Bound states of a waveguide dead end with one lead

· · · A · · · · · · ·
· · · B C · · · · · ·
· · · · D E · · F · ·
· · · · G H I J K L ·
· · · M N · · O · P →
· · · Q · · · · · · ·
R S T U · · · · · · ·

A to U are unit squares. The arrow continues its row or column to infinity. With hard walls, bound the eigenvalues λₙ of −∇² below the continuum.

Bounds are rounded outwards (lower ones down, upper ones up). Gaps and binding energies come from the printed numbers.

The lead is 1 wide, so the continuum's edge is π² = 9.869604. Cutting off the lead and separating these pieces, with Neumann conditions on all sides that aren't entirely wall, can only lower any level that lies below the edge:

piece | size | hard on | levels/π²
A | 1×1 | left, right, top | too high: 1 + (1/2)² = 5/4
BC, MN | 2×1 | left, right | (1/2)² + 0 = 1/4; too high: 1 + 0 = 1
DG | 1×2 | left | (1/2)² + 0 = 1/4; (1/2)² + (1/2)² = 1/2; too high: (1/2)² + 1 = 5/4
EH, FK, JO, LP | 1×2 | bottom, top | 0 + (1/2)² = 1/4; too high: 0 + 1 = 1
I | 1×1 | bottom, top | too high: 0 + 1 = 1
Q | 1×1 | left, right | too high: 1 + 0 = 1
RST | 3×1 | left, bottom, top | too high: (1/6)² + 1 = 37/36
U | 1×1 | right, bottom | (1/2)² + (1/2)² = 1/2; too high: (1/2)² + (3/2)² = 5/2

With nine values below 1, at most nine levels lie there. Hard walls around DEGH (2×2, with 1/2) prove at least one.

Cut each lead off. A hard wall at the cut raises the levels. A Robin wall with the coefficient κ = √(t − ε), where t is that lead's threshold, can only lower any level that lies below the energy ε. With ε at the edge, finite elements (Lehmann–Goerisch from below, Ritz from above) bracket the count:

lead kept, in widths | Robin levels ≥ | hard levels ≤ | count | time
0 | 4.287, 7.009, 7.973, 8.174, 8.538, 9.300, 9.540, 10.11 | 4.288, 7.182, 8.172, 8.521, 8.934, 9.314, 10.01 | 6 to 7 | 0.7 s
1/2 | 4.287, 7.122, 8.168, 8.381, 8.563, 9.303, 9.609, 10.10 | 4.288, 7.146, 8.172, 8.502, 8.710, 9.310, 9.911 | 6 to 7 | 1.0 s
3/2 | 4.287, 7.133, 8.169, 8.458, 8.600, 9.305, 9.652, 10.09 | 4.288, 7.136, 8.171, 8.471, 8.618, 9.308, 9.763, 10.18 | 7 | 1.0 s

Putting ε at each level gives the lower bounds below, and trial tails that decay at the rate κ give the upper ones. Binding is the edge minus the upper bound.

n | κ | lower | upper | binding/edge | gap/binding
1 | 2.362 | 4.28708 | 4.28711 | 56.6% | 0.00054%
2 | 1.653 | 7.13463 | 7.13502 | 27.7% | 0.014%
3 | 1.303 | 8.16995 | 8.17030 | 17.2% | 0.021%
4 | 1.185 | 8.46433 | 8.46483 | 14.2% | 0.036%
5 | 1.122 | 8.60837 | 8.60906 | 12.8% | 0.055%
6 | 0.7501 | 9.30657 | 9.30667 | 5.70% | 0.018%
7 | 0.4215 | 9.69170 | 9.69183 | 1.80% | 0.073%

So exactly seven levels lie below the edge. The maps give the trial probabilities in percent (uncertified), with the sign of ψ, or ± where both signs matter.

n = 1, with under 1% in the lead:
 ·  ·  · <1  ·  ·  ·  ·  ·  ·
 ·  ·  · <1  1  ·  ·  ·  ·  ·
 ·  ·  ·  · 25 21  ·  · <1  ·
 ·  ·  ·  · 25 26  1 <1 <1 <1
 ·  ·  · <1  1  ·  · <1  · <1
 ·  ·  · <1  ·  ·  ·  ·  ·  ·
<1 <1 <1 <1  ·  ·  ·  ·  ·  ·

n = 2, with under 1% in the lead:
  ·   ·   ·  <1   ·   ·   ·   ·   ·   ·
  ·   ·   ·  <1  <1   ·   ·   ·   ·   ·
  ·   ·   ·   ·  <1  <1   ·   ·  +6   ·
  ·   ·   ·   ·  <1  <1  +3 +30 +41 +12
  ·   ·   ·  <1  <1   ·   ·  +5   ·  +3
  ·   ·   ·  <1   ·   ·   ·   ·   ·   ·
 <1  <1  <1  <1   ·   ·   ·   ·   ·   ·

n = 3, with under 1% in the lead:
  ·   ·   ·  +2   ·   ·   ·   ·   ·   ·
  ·   ·   · +12 +20   ·   ·   ·   ·   ·
  ·   ·   ·   · +15  +2   ·   ·  <1   ·
  ·   ·   ·   · −10  −3  −1  <1  <1  <1
  ·   ·   · −13 −17   ·   ·  <1   ·  <1
  ·   ·   ·  −4   ·   ·   ·   ·   ·   ·
 <1  <1  <1  −1   ·   ·   ·   ·   ·   ·

n = 4, with 3% in the lead (rounding makes the sum 98%):
  ·   ·   ·  −1   ·   ·   ·   ·   ·   ·
  ·   ·   ·  −4  −5   ·   ·   ·   ·   ·
  ·   ·   ·   ·  −2  +1   ·   ·  <1   ·
  ·   ·   ·   ·  −2  +6  +7 +12  −3 −12
  ·   ·   · −10  −9   ·   ·  +3   · −11
  ·   ·   ·  −4   ·   ·   ·   ·   ·   ·
 <1  <1  −1  −2   ·   ·   ·   ·   ·   ·

n = 5, with 5% in the lead:
  ·   ·   ·  +2   ·   ·   ·   ·   ·   ·
  ·   ·   · +10 +10   ·   ·   ·   ·   ·
  ·   ·   ·   ·  +2  −1   ·   ·  <1   ·
  ·   ·   ·   ·  ±1  −2  +2 +13  ±2 −11
  ·   ·   ·  +9  +6   ·   ·  +3   · −13
  ·   ·   ·  +5   ·   ·   ·   ·   ·   ·
 <1  <1  +1  +2   ·   ·   ·   ·   ·   ·

n = 6, with under 1% in the lead:
  ·   ·   ·  <1   ·   ·   ·   ·   ·   ·
  ·   ·   ·  −1  <1   ·   ·   ·   ·   ·
  ·   ·   ·   ·  <1  +2   ·   ·  <1   ·
  ·   ·   ·   ·  −5  ±2  +1  <1  <1  <1
  ·   ·   ·  ±1  −7   ·   ·  <1   ·  <1
  ·   ·   · +14   ·   ·   ·   ·   ·   ·
 <1  +4 +22 +41   ·   ·   ·   ·   ·   ·

n = 7, with 24% in the lead:
  ·   ·   ·  +2   ·   ·   ·   ·   ·   ·
  ·   ·   ·  +7  +2   ·   ·   ·   ·   ·
  ·   ·   ·   ·  −4  ±1   ·   ·  −5   ·
  ·   ·   ·   ·  −1  +7 +10  +6 −13  ±2
  ·   ·   ·  <1  <1   ·   ·  +2   · +14
  ·   ·   ·  <1   ·   ·   ·   ·   ·   ·
 <1  <1  <1  <1   ·   ·   ·   ·   ·   ·